A ±J spin glass on the square lattice, repeating every 30 sites

The infinite square lattice consists of the integer points (x, y), with metric R² = x² + y². Spins σ = ±1 have H = −Σ J σσ′, with bonds on the pairs at R² = 1. The couplings have periods (6,0) and (0,5). Counting x from 0 along each row, the rows y = 0 to 4 of a cell are abcdef, ghijkl, mnopqr, stuvwx, yzABCD. Two letters name a bond, which may cross into the next cell. Unless listed, J = 1.

Sample 1: J = −1 on ag, bc, ci, dB, fD, gl, gm, ij, jk, kq, lr, mr, op, ou, st, uv, wC, BC.
Sample 2: J = −1 on ag, cA, gl, hn, io, qw, sx, yz, yD.
Sample 3: J = −1 on af, ay, cA, gl, hi, hn, ij, kl, lr, mn, mr, uA, vB, wx.
Sample 4: J = −1 on ag, ay, mn, mr, nt, pq, qw, tz, yz.

Bound each sample's ground-state energy per cell, E₀, over all configurations of the infinite lattice.

Per cell, E = −S + 2W, where S is the sum of the strengths |J|, and W is that sum over the broken (positive) terms. A loop with a negative product of J is frustrated: it must break a bond. If such loops are weighted so that those through each term add to at most its strength, their total weight is at most W. Those tried here repeat no letter, and loops must close in the infinite lattice.

Sample 1 has S = 60. Its shortest candidates have 4 terms (abhg, afDy, bcAz, cdBA, dekj, efDC, ghnm, mnts, mrxs, nout, opvu, stzy, uvBA, wxDC), and the best weights give W ≥ 9. Breaking cA, de, fD, gh, ms, no, st, uv, wx in every cell would pay for these, but gives djkeCB no break. Allowing up to 6, 8 terms (48, 146 candidates) gives 28/3, 10.
The certificate puts weight 1 on afDy, bcAz, ghnm, mrxs, nout, stzy, uvBA, wxDC, cdBCekji, deflrqpj. So E₀ ≥ −60 + 2·10 = −40.
Setting σ = −1 only on a, b, d, e, f, h, i, k, l, m, n, o, C breaks ay, bz, cd, dj, gh, ms, nt, st, uv, CD, so W = 10 and E₀ = −40. The shortest loops proved 90% of W. A ground state can break terms with spare strength only at zero density, and here these are ab, ag, bh, gl, hi, io, kl, kq, op, pv, qw, vw.

Sample 2 has S = 60. Its shortest candidates have 4 terms (abhg, abzy, afDy, bcAz, cdBA, ghnm, glrm, ijpo, mrxs, pqwv, qrxw, stzy), and the best weights give W ≥ 7. Breaking ay, cA, gh, ij, mr, qw, yz in every cell would pay for these, but gives cdjpoi no break. Allowing up to 6, 8 terms (40, 146 candidates) gives 22/3, 8.
The certificate puts weight 1 on abhg, afDy, bcAz, glrm, qrxw, stzy, cdjkqpoi, hijpvutn. So E₀ ≥ −60 + 2·8 = −44.
Setting σ = +1 on the whole cell, and reversing all spins with each step of (6,0), breaks af, ag, cA, hn, io, mr, qw, yz, so W = 8 and E₀ = −44. The shortest loops proved 88% of W. Strength is spare on de, dB, ef, ek, eC, fl, kl, mn, ms, no, ou, sx, uA, vw, vB, wC, xD, AB, BC, CD.

Sample 3 has S = 60. Its shortest candidates have 4 terms (abzy, bcAz, bcih, cdBA, cdji, eflk, glrm, ijpo, mnts, mrxs, qrxw, tuAz, vwCB, wxDC), and the best weights give W ≥ 10.
The certificate puts weight 1 on abzy, bcih, cdBA, eflk, glrm, ijpo, mnts, qrxw, tuAz, vwCB. So E₀ ≥ −60 + 2·10 = −40.
Setting σ = −1 only on a, g, h, m, A, B breaks ab, bh, dB, ij, kl, lr, ms, wx, zA, BC, so W = 10 and E₀ = −40. Strength is spare on af, ag, de, dj, eC, fD, gh, hn, jk, kq, no, ou, pq, pv, sx, sy, uv, xD, yD, CD.

Sample 4 has S = 60. Its shortest candidates have 4 terms (abhg, afDy, aflg, ghnm, glrm, jkqp, mrxs, nout, qrxw, tuAz), and the best weights give W ≥ 6.
The certificate puts weight 1 on abhg, afDy, glrm, jkqp, nout, qrxw. So E₀ ≥ −60 + 2·6 = −48.
Setting σ = +1 only on g, m, q, r, s, t, y, and reversing all spins with each step of (6,0), breaks af, gh, kq, lr, rx, tu, so W = 6 and E₀ = −48.

All this took 0.4 s, with the cell's loops already listed.